Is there a complete gap above band 1 of an oblique lattice with plane group p2?

An atom in the infinite continuum has H = −∇² + V with

V = 2 cos y + 2 cos(x − y) + 1.5 cos(x + y).

The coordinates are the phases bᵢ·r of the cell's reciprocal basis, so ∇² = ∂x² + 0.5∂x∂y + 1.5∂y², with energies in units of ħ²b₁²/2m. Reciprocal vectors G = (h, j) have integer entries, and |G|² = h² + 0.5hj + 1.5j². Bound Δ = min E₂(k) − max E₁(k), over the whole Brillouin zone of the primitive cell. Γ is the point k = 0.

Bounds are rounded outwards (lower ones down, upper ones up), and squared distances are rounded up. Percentages and bounds on Δ come from the printed numbers, unless marked “before rounding” or “by slope”.

Term by term, V ≥ v = −(2×1 + 2×1 + 1.5×1) = −5.5. Treated as separate oscillators (uncertified), the wells give Δ ≈ 2.6.

well at (in units of π) | per primitive cell | V | curvatures κ | quanta √(2κ) | lowest level
(0, 1) | 1 | −5.50 | 3.35, 8.15 | 2.59, 4.04 | −2.19
(1, 0) | 1 | −1.50 | 2.14, 3.36 | 2.07, 2.59 | 0.83

Symmetry and time reversal leave 1/2 of the zone, a polygon with corners (3/23, −12/23), (−3/23, 12/23), (14/23, −10/23), (9/23, 10/23) and (9/23, −13/23), where |k|² ≤ 12/23. Plane waves up to a cutoff give upper bounds. On the rest H(k) ≥ d(G) = (|G| − |k|max)² − 5.5. If every d exceeds −0.4, subtracting Σ V|G⟩⟨G|V/(d + 0.4) over them (Schur) gives a lower matrix, whose levels below −0.4 are lower bounds at every k. Where a coarse search puts the edges, the two matrices give:

G² up to | waves | least d | E₁ at (1/2, −1/2) | E₂ at (1/2, 0)
4.5 | 13 | (√6 − 0.722)² − 5.5 ≈ −2.5 | ≤ −2.01, no lower bound | ≤ −0.33, no lower bound
9 | 27 | (√12 − 0.722)² − 5.5 ≈ 2.0 | [−2.63, −2.44] | [−0.70, −0.54]
18 | 51 | (√19.5 − 0.722)² − 5.5 ≈ 8.1 | [−2.4907, −2.4886] | [−0.5807, −0.5790]
37.5 | 101 | (√39 − 0.722)² − 5.5 ≈ 25.0 | [−2.48975, −2.48973] | [−0.57990, −0.57989]

With 101 waves, the symmetry points and corners show that Δ ≤ −0.57 + 2.49 = 1.92:

k | levels for V = 0 | E₁ | E₂
Γ | 0, 1 (×2) | [−2.50, −2.49] | [−0.49, −0.48]
(1/2, 0) | 1/4 (×2) | [−2.50, −2.49] | [−0.58, −0.57]
(0, 1/2) | 3/8 (×2) | [−2.50, −2.49] | [−0.49, −0.48]
(1/2, −1/2) | 1/2 (×2) | [−2.49, −2.48] | [−0.54, −0.53]
(3/23, −12/23) | 9/23 (×2) | [−2.50, −2.49] | [−0.50, −0.49]
(14/23, −10/23) | 12/23 (×3) | [−2.49, −2.48] | [−0.54, −0.53]

In between, use that H(k) − |k|² is affine in k. Cut the domain into six cells and freeze the lowest state of each centre. Its energy is at least E₁ and convex in k, so the corners prove E₁ ≤ −2.19:

corners | top Ritz value there
(0, 0), (−3/23, 12/23), (9/23, 10/23) | −2.32, −2.40, −2.35
(3/23, −12/23), (0, 0), (6/23, −1/23) | −2.32, −2.43, −2.43
(3/23, −12/23), (14/23, −10/23), (6/23, −1/23) | −2.37, −2.41, −2.37
(3/23, −12/23), (14/23, −10/23), (9/23, −13/23) | −2.42, −2.41, −2.48
(6/23, −1/23), (0, 0), (9/23, 10/23) | −2.44, −2.40, −2.29
(6/23, −1/23), (14/23, −10/23), (9/23, 10/23) | −2.46, −2.22, −2.19

For E₂, cut the domain afresh, and in each cell add to the lower matrix a large multiple of the projector on the centre's lowest state. That has rank one, so the least eigenvalue μ is still at most E₂. For any point c, μ − |k − c|² is concave in k, so its least value at the corners bounds the whole cell. With rounded entries this gives E₂ ≥ −0.83:

corners | μ there | c | squared distance to c | least difference
(0, 0), (−3/23, 12/23), (9/23, 10/23) | −0.50, −0.54, −0.63 | (0.22, 0.29) | 0.21, 0.17, 0.08 | −0.71
(3/23, −12/23), (0, 0), (6/23, −1/23) | −0.50, −0.50, −0.56 | (0.21, −0.25) | 0.13, 0.12, 0.08 | −0.64
(3/23, −12/23), (14/23, −10/23), (6/23, −1/23) | −0.55, −0.60, −0.54 | (0.35, −0.34) | 0.12, 0.07, 0.13 | −0.67
(3/23, −12/23), (14/23, −10/23), (9/23, −13/23) | −0.56, −0.59, −0.54 | (0.4, −0.47) | 0.09, 0.05, 0.02 | −0.65
(6/23, −1/23), (0, 0), (9/23, 10/23) | −0.54, −0.54, −0.58 | (0.21, 0.23) | 0.11, 0.15, 0.12 | −0.70
(6/23, −1/23), (14/23, −10/23), (9/23, 10/23) | −0.57, −0.56, −0.54 | (0.5, −0.01) | 0.07, 0.26, 0.29 | −0.83

Conversely, E₁ ≥ −2.489742 at (1/2, −1/2) and E₂ ≤ −0.579891 at (1/2, 0), so Δ ≤ 1.909851. The slack is the distance to that, as a share of its size. Now bisect the worst cell repeatedly, each half keeping its parent's bound if that is better. Here the corner values and distances aren't rounded. For comparison, the last column uses only that √(E + 5.5) has slope at most 1 in k, with at least as many cells.

cells | max E₁ ≤ | min E₂ ≥ | Δ ≥ | slack | time | Δ ≥, by slope
3 + 3 | −1.82 | −0.96 | 0.86 | 55% | 19 ms | −4.50
6 + 6 | −2.19 | −0.82 | 1.37 | 28% | 48 ms | −2.40
24 + 24 | −2.440 | −0.600 | 1.840 | 3.7% | 0.2 s | 0.19
100 + 100 | −2.479 | −0.580 | 1.899 | 0.57% | 0.96 s | 1.10
400 + 100 | −2.4882 | −0.5799 | 1.9083 | 0.081% | 2.5 s | 1.54
1600 + 100 | −2.489721 | −0.579894 | 1.909827 | 0.0013% | 7.9 s | 1.74

So 1.909827 ≤ Δ ≤ 1.909851, and the gap is complete. Before rounding, the cutoff's uncertainty in the two levels behind the upper bound makes up 17% of this interval. Discarding the cells whose bounds rule them out puts the minimum within 0.016 of (1/2, 0), up to symmetry. The oscillator estimate is about 1.4 times the gap.

The same proof at other depths gives:

V scaled by | max E₁ | min E₂ | Δ
0.25 | [0.01, 0.02] | [0.21, 0.22] | [0.19, 0.21]
0.5 | [−0.72, −0.70] | [0.09, 0.11] | [0.79, 0.83]
0.75 | [−1.57, −1.55] | [−0.15, −0.14] | [1.40, 1.43]
1 | [−2.489742, −2.489721] | [−0.579894, −0.579891] | [1.909827, 1.909851]